A particle on a wheel with five spokes with three leads

A particle hops with amplitude −1 along the bonds 1–2, 1–5, 1–6, 2–3, 2–6, 3–4, 3–6, 4–5, 4–6, 5–6, and along semi-infinite chains: one at site 2 and two at site 5. The graph's sites have energies ε, and the chains' sites 0. Is the bottom of the spectrum, E₀, a bound state below the band edge −2?
  (a) ε = (1, 0, 0, 0, 1, 0)
  (b) ε = (0, 1, −1, 0, −1, 0)
  (c) ε = (2, 1, 3, 1, 2, 2)
  (d) ε = (0, 0, 0, 0, 0, 0)

Bounds are rounded outwards (lower ones down, upper ones up). Percentages come from the rounded numbers as printed.

(a) No hopping is positive, so for any positive ψ, H minus the ratios Hψ/ψ is a sum of squares. The least ratio is therefore a lower bound, even if ψ is not normalizable. Let ψ change by a factor x with each step out along a chain, where the ratio is then −x − 1/x. With x = 1/3 and ψ = (13, 18, 18, 17, 15, 24), Hψ on the graph is
  13 − 18 − 15 − 24 = −44, −13 − 18 − 24 − 6 = −61, −18 − 17 − 24 = −59, −18 − 15 − 24 = −57, 15 − 13 − 17 − 24 − 10 = −49, −13 − 18 − 18 − 17 − 15 = −81
The least ratio is −61/18 there and −10/3 outside, so E₀ ≥ −61/18 ≥ −3.3889.

For an upper bound, take x = 1/3 and ψ = (4, 6, 6, 6, 5, 8). A chain at site i has the amplitudes ψᵢx, ψᵢx², …, which add ψᵢ²x²/(1 − x²) to the squared norm and −2ψᵢ²x/(1 − x²) to the energy. Over the chains Σψᵢ² = 86, so ⟨H⟩ = [−2(24 + 20 + 32 + 36 + 48 + 36 + 48 + 30 + 48 + 40) + 16 + 25 − 86·(3/4)]/[213 + 86·(1/8)] = −598/179 ≤ −3.3407. As that is below −2, the particle binds.

Hence −3.3889 ≤ E₀ ≤ −3.3407, a gap of 3.6% of the trial state's binding energy (3.3407 − 2 = 1.3407). Numerically (uncertified) E₀ ≈ −3.3455, so the lower bound has 90% of the slack.

(b) With x = 2/7 and ψ = (11, 9, 13, 12, 17, 16), Hψ is
  −9 − 17 − 16 = −42, 9 − 11 − 13 − 16 − 18/7 = −235/7, −13 − 9 − 12 − 16 = −50, −13 − 17 − 16 = −46, −17 − 11 − 12 − 16 − 68/7 = −460/7, −11 − 9 − 13 − 12 − 17 = −62
The least ratio is −31/8 there and −53/14 outside, so E₀ ≥ −31/8 = −3.875.

For an upper bound, take x = 2/7 and ψ = (5, 4, 6, 6, 8, 8). Over the chains Σψᵢ² = 144, so ⟨H⟩ = [−2(20 + 40 + 40 + 24 + 32 + 36 + 48 + 48 + 48 + 64) + 16 − 36 − 64 − 144·(28/45)]/[241 + 144·(4/45)] = −4868/1269 ≤ −3.8360. As that is below −2, the particle binds.

Hence −3.875 ≤ E₀ ≤ −3.8360, a gap of 2.1% of the trial state's binding energy (3.836 − 2 = 1.836). Numerically E₀ ≈ −3.8419, so the lower bound has 85% of the slack.

(c) With x = 8/11 and ψ = (21, 28, 16, 24, 29, 29), Hψ is
  42 − 28 − 29 − 29 = −44, 28 − 21 − 16 − 29 − 224/11 = −642/11, 48 − 28 − 24 − 29 = −33, 24 − 16 − 29 − 29 = −50, 58 − 21 − 24 − 29 − 464/11 = −640/11, 58 − 21 − 28 − 16 − 24 − 29 = −60
The least ratio is −44/21 there and −185/88 outside, so E₀ ≥ −185/88 ≥ −2.1023.

For an upper bound, take x = 3/4 and ψ = (5, 7, 4, 6, 7, 7). Over the chains Σψᵢ² = 147, so ⟨H⟩ = [−2(35 + 35 + 35 + 28 + 49 + 24 + 28 + 42 + 42 + 49) + 50 + 49 + 48 + 36 + 98 + 98 − 147·(24/7)]/[224 + 147·(9/7)] = −859/413 ≤ −2.0799. As that is below −2, the particle binds.

Hence −2.1023 ≤ E₀ ≤ −2.0799, a gap of 28% of the trial state's binding energy (2.0799 − 2 = 0.0799). Numerically E₀ ≈ −2.0805, so the lower bound has 97% of the slack.

(d) With x = 3/10 and ψ = (21, 22, 21, 21, 24, 30), Hψ is
  −22 − 24 − 30 = −76, −21 − 21 − 30 − 33/5 = −393/5, −22 − 21 − 30 = −73, −21 − 24 − 30 = −75, −21 − 21 − 30 − 72/5 = −432/5, −21 − 22 − 21 − 21 − 24 = −109
The least ratio is −109/30 there and −109/30 outside, so E₀ ≥ −109/30 ≥ −3.6334.

For an upper bound, take x = 1/3 and ψ = (5, 5, 5, 5, 6, 7). Over the chains Σψᵢ² = 97, so ⟨H⟩ = [−2(25 + 30 + 35 + 25 + 35 + 25 + 35 + 30 + 35 + 42) − 97·(3/4)]/[185 + 97·(1/8)] = −5654/1577 ≤ −3.5852. As that is below −2, the particle binds.

Hence −3.6334 ≤ E₀ ≤ −3.5852, a gap of 3.0% of the trial state's binding energy (3.5852 − 2 = 1.5852). Numerically E₀ ≈ −3.5901, so the lower bound has 90% of the slack.